Casimir inequalities for a spin-½ Heisenberg strip with four sites, one triangle and one pentagon per cell

Each cell n ∈ ℤ has spins aₙ, bₙ, cₙ and dₙ of length ½ (ħ = 1), and

H = Σₙ [aₙ·bₙ + aₙ·dₙ + aₙ·aₙ₊₁ + bₙ·dₙ + cₙ·aₙ₊₁ + dₙ·cₙ₊₁].

Bound the ground-state energy per cell, e, in exact rationals by adding angular momenta.

Bounds and percentage ranges are rounded outwards (lower ends down, upper ends up). The gap and percentages come from the printed bounds.

Averaged over n, let x = ⟨aₙ·bₙ⟩, y = ⟨aₙ·dₙ⟩, z = ⟨aₙ·aₙ₊₁⟩, u = ⟨bₙ·dₙ⟩, v = ⟨cₙ·aₙ₊₁⟩ and w = ⟨dₙ·cₙ₊₁⟩, so that e = x + y + z + u + v + w. A block here is two groups of spins, with one coupling inside each and one between them. The pairs in a group of total length A add up to [A(A + 1) − Σs(s + 1)]/2, and groups of lengths A ≥ B have a scalar product in [−B(A + 1), AB]. A block's lowest level is a linear inequality on the means, and a linear program combines these.

Single bonds give x ≥ −3/4, y ≥ −3/4, z ≥ −3/4, u ≥ −3/4, v ≥ −3/4 and w ≥ −3/4, so e ≥ −3/4 − 3/4 − 3/4 − 3/4 − 3/4 − 3/4 = −9/2 = −4.5.

Blocks of three spins:
- (a₁ + b₁ + d₁)² ≥ 3/4 (spin ½ or more) puts its three pairs' sum at or above (3/4 − 3×3/4)/2, so x + y + u ≥ −3/4 (the last optimum had −9/4).
- a₂·(a₁ + a₃) ≥ −½×(1 + 1), so z ≥ −1/2 (was −3/4).
- c₂·(d₁ + a₃) ≥ −½×(1 + 1), so v + w ≥ −1 (was −3/2).
Then e = (x + y + u) + z + (v + w) ≥ −3/4 − 1/2 − 1 = −9/4 = −2.25. An optimal point is x = 1/4, y = −1/2, z = −1/2, u = −1/2, v = −1/2, w = −1/2. Such blocks of four, five or six gain nothing in x, y, z, u, v and w alone.

All two-group blocks of up to six among nine consecutive spins (ordered a₁, b₁, c₁, d₁, a₂, …), with 32 unknowns, give e ≥ −2.0492 from 25 inequalities, a separate certificate that is not printed.

From above, take products of blocks in which two groups at full length are coupled to their least total spin. The projection theorem gives the moments, and a bond between blocks has their product. Periods of 1 and 2 cells were searched.
- Single spins, repeated every two cells: point a₁, c₁, d₁, b₂ up and b₁, a₂, c₂, d₂ down. Then x = −1/4, y = 1/4, z = −1/4, u = −1/4, v = −1/4 and w = −1/4, so e ≤ −1.
- Pairs, repeated every cell: couple a₁ with b₁ to a singlet, so that ⟨a₁·b₁⟩ = −3/4; likewise d₁ with c₂. Then x = −3/4, y = 0, z = 0, u = 0, v = 0 and w = −3/4, so e ≤ −3/2 = −1.5.
- Up to five spins: nothing lower was found.

Numerically, locally translation-invariant density matrices on 11 spins certify e ≥ −1.873 (0.9 s for the best cluster tried), and a matrix-product state of bond dimension 32 certifies e ≤ −1.815 (2 s). The gap between the rational bounds −2.0492 (from all two-group blocks) and −3/2 is 0.549, about 30% of |e| ≈ 1.815. By the numerical bounds, the rational lower bound's own error is 32 to 43% of that gap.

The matrix-product state has x = −0.280, y = 0.071, z = −0.293, u = −0.448, v = −0.368 and w = −0.497 (uncertified). Its excess over −9/4 is the sum of each inequality's slack times its multiplier:

inequality | slack | multiplier | product
x + y + u ≥ −3/4 | 0.093 | 1 | 0.093
z ≥ −1/2 | 0.207 | 1 | 0.207
v + w ≥ −1 | 0.135 | 1 | 0.135

These products, from the rounded means, add up to 0.435.

With coupling J on the w bonds, e = x + y + z + u + v + Jw. Keep to coupled pairs. Other blocks then matter too:
- a₂·(a₁ + c₁) ≥ −½×(1 + 1), so z + v ≥ −1.
- a₂·(a₁ + c₁ + a₃) ≥ −½×(3/2 + 1), so 2z + v ≥ −5/4.

J | optimal x, y, z, u, v, w | e ≥
0 to 1/2 | −1/4, 1/4, −1/4, −3/4, −3/4, −1/4 | −7/4 − (1/4)J
1/2 to 4 | −1/4, −1/4, −1/2, −1/4, −1/4, −3/4 | −3/2 − (3/4)J